Consistent marginals for the spin-3/2 Heisenberg chain with a field along z and a field along x

Each site n ∈ ℤ has a spin Sₙ of length 3/2 (ħ = 1), and

H = Σₙ [Sₙ·Sₙ₊₁ − 1.5 (Sᶻₙ + Sˣₙ)].

Bound the ground-state energy per site, e, by requiring a cluster's density matrix to look translation invariant.

Gaps and percentages come from the printed, rounded numbers, unless stated otherwise.

On S₁S₂S₃, sharing each term equally among its copies gives

K = (1/2) (S₁·S₂ + S₂·S₃) − (1/2) (Sᶻ₁ + Sᶻ₂ + Sᶻ₃ + Sˣ₁ + Sˣ₂ + Sˣ₃),

whose translates add up to H. The lowest of the 64 levels of K is −(12 + 3√2)/4 ≈ −4.0607. So e ≥ −4.061 (bounds are verified and rounded outwards). Averaged over translations, the true state has the same reduced density matrix (marginal) on S₁S₂ and S₂S₃, and minimizing ⟨K⟩ under that condition raises the bound to −3.401. To see what matters, each row below requires one more operator to have the same mean on all its copies in the cluster. Each was picked for its gain and simplicity, from up to 13 tried at that step. Any last rows that gained almost nothing are left out.

operator | copies' means in the previous optimal density matrix | e ≥ | part of the full gain so far
Sᶻₙ | 0.85, −0.64, 0.85 | −3.925 | 21%
Sˣₙ | 1.19, −0.93, 1.19 | −3.451 | 92%

The multipliers of these conditions add terms that cancel between translates. Rounded, they give the certificate

K′ = 0.5 S₁·S₂ + 0.5 S₂·S₃ − 0.3 Sᶻ₁ − 0.9 Sᶻ₂ − 0.3 Sᶻ₃ − 0.3 Sˣ₁ − 0.9 Sˣ₂ − 0.3 Sˣ₃.

The lowest of the 64 levels of K′ is −3.4887. So e ≥ −3.489. The last row's −3.451 uses the multipliers before rounding, and the full −3.401 uses all the conditions, in separate certificates.

On S₁…S₄, equal shares give −3.580, and equal marginals on S₁S₂S₃ and S₂S₃S₄ give −3.317.

operator | copies' means in the previous optimal density matrix | e ≥ | part of the full gain so far | lost if only this row is dropped (from unrounded values)
(Sᶻₙ)³ | 1.37, 0.11, 0.11, 1.37 | −3.476 | 40% | under 0.1%
Sˣₙ | 0.71, 0.10, 0.10, 0.71 | −3.380 | 76% | 47%
Sₙ·Sₙ₊₁ | −2.59, −2.19, −2.59 | −3.356 | 85% | 11%
Sᶻₙ | 0.356, 0.300, 0.300, 0.356 | −3.345 | 89% | 4%
(Sᶻₙ)²Sᶻₙ₊₁ | −0.01, 0.04, 0.08 | −3.343 | 90% | 0.6%

Rounded, the multipliers of these conditions give

K″ = 0.26 S₁·S₂ + 0.49 S₂·S₃ + 0.25 S₃·S₄ − 0.17 Sᶻ₁ − 0.55 Sᶻ₂ − 0.58 Sᶻ₃ − 0.2 Sᶻ₄ − 0.17 Sˣ₁ − 0.59 Sˣ₂ − 0.58 Sˣ₃ − 0.16 Sˣ₄ − 0.01 (Sᶻ₁)³ + 0.01 (Sᶻ₃)³ − 0.03 (Sᶻ₁)²Sᶻ₂ + 0.03 (Sᶻ₃)²Sᶻ₄.

The lowest of the 256 levels of K″ is −3.3453. So e ≥ −3.346. The last row's −3.343 uses the multipliers before rounding, and the full −3.317 uses all the conditions, in separate certificates.

Matrix-product states of bond dimension χ give e ≤ −3.171 (χ = 2), −3.214 (χ = 4), −3.223 (χ = 8) and −3.224 (χ = 16 to 32). The best product state found has −2.812, so the correlation energy is about 0.412. The table's three lower bounds impose no condition, equal means for the terms of H, and equal marginals. The gap from the third to −3.224 is given relative to the correlation energy.

cluster | states | no condition | terms of H | marginals | gap | time
S₁S₂ | 16 | −3.811 | −3.811 | −3.811 | 142% | 0.01 s
S₁S₂S₃ | 64 | −4.061 | −3.451 | −3.401 | 43% | 0.05 s
S₁…S₄ | 256 | −3.580 | −3.345 | −3.317 | 23% | 6 s

Hence −3.317 ≤ e ≤ −3.224. The lower bound comes from the marginals on S₁…S₄, by a separate certificate that is not printed. On S₁…S₄, operators outside H close 23% of the gap left at −3.345.

uncertified mean | optimum on 3 spins | on 4 | trial state
Sₙ·Sₙ₊₁ | −2.415 | −2.419 | −2.331
Sᶻₙ | 0.329 | 0.299 | 0.298
Sˣₙ | 0.329 | 0.299 | 0.298

The optimum has entropy 0.49 bits on S₁S₂S₃ but 1.83 on S₁S₂, a drop that no translation-invariant state can have. On S₁…S₄ the drop is 1.0 bits.

With coefficient g on O = Sˣₙ, equal marginals within S₁S₂S₃ and freshly optimized trial states with χ ≤ 16 give:

g | e ≥ | e ≤ | product state | gap | ⟨O⟩ at the optimum | in the trial state
−0.375 | −3.180 | −3.021 | −2.549 | 34% | 0.074 | 0.070
−0.75 | −3.222 | −3.060 | −2.602 | 35% | 0.152 | 0.142
−1.5 | −3.401 | −3.224 | −2.812 | 43% | 0.329 | 0.298
−2.25 | −3.690 | −3.510 | −3.164 | 52% | 0.416 | 0.467
−3 | −4.084 | −3.928 | −3.656 | 57% | 0.686 | 0.646